The Hartree–Fock weight in 2-aminooxazole, from energy moments

2-Aminooxazole, C₃H₄N₂O, has the SMILES Nc1ncco1, whose order numbers its heavy atoms. It is held planar, with these (y, z) in Å: N1 (0.01, 1.96), C2 (0.09, 0.60), N3 (1.17, −0.13), C4 (0.66, −1.43), C5 (−0.69, −1.41), O6 (−1.08, −0.08), H on N1 (0.86, 2.50), H on N1 (−0.88, 2.42). The other hydrogens lie on the outer bisectors, with C–H = 1.09 Å. Ĥ is the Coulomb Hamiltonian of 8 π electrons (36 more are frozen) in 6 orbitals: π₁² π₂² π₃² π₄² of Hartree–Fock (RHF) in cc-pVDZ, and the 2 virtual π combinations closest to the STO-3G space. Its rounded integrals define a finite-basis problem, not the continuum one. Energies are in mEh, with totals counted from E(RHF) = −299.695 Eh. The Fock levels are π₁ −660 (50% on O6), π₂ −492 (55% on N1), π₃ −430 (36% on N3), π₄ −302 (37% on C5), π₅ 269 (36% on C2) and π₆ 345 (33% on C4). Percentages are uncertified weights of orbitals on atoms and, below, of vectors in excitations i → a of the RHF determinant (only the largest are listed).

ψ is the lowest of 105 ¹A′ states (in Cs), with energy E₀. Bound w = |⟨Φ|ψ⟩|², for the RHF determinant Φ, from its Lanczos coefficients a_k (diagonal) and b_k, which encode its energy moments, and a sharp floor under the second level. Bounds are rounded outwards. Widths are taken from the printed bounds; other table entries, intermediate steps and diagnostics use unrounded values.

As exceptions, (V/D)², the share of the variance and the share of the slack come from the printed numbers.

The second ¹A′ level (54% π₄ → π₅), rounded down, is β = 302. A verified Cholesky factorization of Ĥ − β plus a rank-one term proves that only ψ lies below it (this step needs the whole matrix, and is not timed below). So w is Φ's whole weight below 302. These are the heaviest excitations in ψ, each with the norm V and mean energy D of its part of ĤΦ, and the first-order weight (V/D)² (all uncertified):
excitation | coupling V | energy D | (V/D)² | weight in ψ
π₃ π₄ → π₅ π₆ | 92 | 941 | 0.0096 | 0.014
π₄² → π₅² | 65 | 658 | 0.0098 | 0.010
π₄² → π₆² | 74 | 819 | 0.0082 | 0.0063
π₁ π₄ → π₅ π₆ | 57 | 1136 | 0.0025 | 0.0045
π₃² → π₆² | 63 | 996 | 0.0040 | 0.0041

Their V² make up 61% of the variance, b₁² = 204.29². With a₁ = 0, Cantelli's inequality gives w ≥ 302²/(302² + 204.29²) ≈ 0.686. Next, a₂ = 963.35, so the Ritz values are 481.675 ∓ √(481.675² + 204.29²) = −41.53 and 1004.88. As E₀ is below the first, averaging (Ĥ − 1004.88)² in Φ gives w ≤ (204.29² + 1004.88²)/1046.41² ≈ 0.961 (Gauss). For the other side, the pivots of the Lanczos matrix minus β start from d₁ = −302, with d₂ = 963.35 − 302 + 204.29²/302 = 799.5. Closing the chain with a* = β + b₂²/d₂ = 302 + 377.68²/799.5 = 480.4 makes β an eigenvalue, with the levels −55.5, 302 and 1197.2 (Gauss–Radau) and the lowest eigenvector (1, −0.2714, 0.1913). No spectrum with these moments has less weight below β (Chebyshev–Markov–Stieltjes), so w ≥ 1/(1 + 0.2714² + 0.1913²) ≈ 0.900.

Repeating this for 8 steps (0.4 ms to find a_k and b_k), the lowest levels also enclose E₀ (Lehmann, Ritz). The last column uses the uncertified w = 0.94500:
k | a_k | b_k | d_k | a* | E₀ ≥ | E₀ ≤ | w ≥ | w ≤ | width/(1 − w)
1 | 0 | 204 | −302 | 164 | −138.2 | 0 | 0.686 | 1 | 5.7
2 | 963 | 378 | 800 | 480 | −55.5 | −41.5 | 0.900 | 0.961 | 1.1
3 | 1478 | 618 | 998 | 685 | −48.1 | −45.5 | 0.935 | 0.950 | 0.27
4 | 1738 | 714 | 1054 | 785 | −46.83 | −46.32 | 0.9431 | 0.9468 | 0.067
5 | 1559 | 655 | 774 | 855 | −46.64 | −46.52 | 0.9446 | 0.9457 | 0.020
6 | 1603 | 871 | 747 | 1318 | −46.609 | −46.572 | 0.94488 | 0.94528 | 0.0073
7 | 2153 | 861 | 835 | 1191 | −46.601 | −46.589 | 0.94497 | 0.94511 | 0.0025
8 | 1726 | 683 | 536 | 1174 | −46.5987 | −46.5961 | 0.944996 | 0.945032 | 0.00065

At k = 3, 67% of the slack is in the lower bound, whose spectrum puts 0.026 at 302. The true second level has 0.0013, and the heaviest excited levels have 0.0060 at 582 (45% π₁ → π₅), 0.0040 at 781 (17% π₃ π₄ → π₅ π₆) and 0.0089 at 793 (13% π₄² → π₆²), uncertified. Lowering β to 128 or 23 would leave w ≥ 0.907 or 0.763. Knowing E₀ = −46.60 would give Eckart's w ≥ 302/348.60 ≈ 0.866, and Gordon's w ≤ 1/(1 + (46.60/204.29)²) ≈ 0.951, and then [0.9375, 0.9463] at k = 2, [0.9438, 0.9454] at k = 3 and [0.94478, 0.94512] at k = 4.

Varying N1–C2 (moving its two sides rigidly), with new orbitals each time:
N1–C2 | b₁ | a₂ | b₂ | β | w ≥ (Cantelli) | w at k = 2 | w later | heaviest excitation
1.20 Å | 202 | 1019 | 398 | 311 | 0.704 | [0.908, 0.965] | [0.9485, 0.9519] at k = 4 | 1.0% π₄² → π₅²
1.36 Å | 204 | 963 | 378 | 302 | 0.686 | [0.900, 0.961] | [0.9431, 0.9468] at k = 4 | 1.4% π₃ π₄ → π₅ π₆
1.50 Å | 207 | 934 | 369 | 292 | 0.666 | [0.893, 0.958] | [0.9394, 0.9433] at k = 4 | 1.3% π₃ π₄ → π₅ π₆
1.60 Å | 208 | 919 | 365 | 287 | 0.655 | [0.889, 0.956] | [0.9373, 0.9413] at k = 4 | 1.0% π₄² → π₅²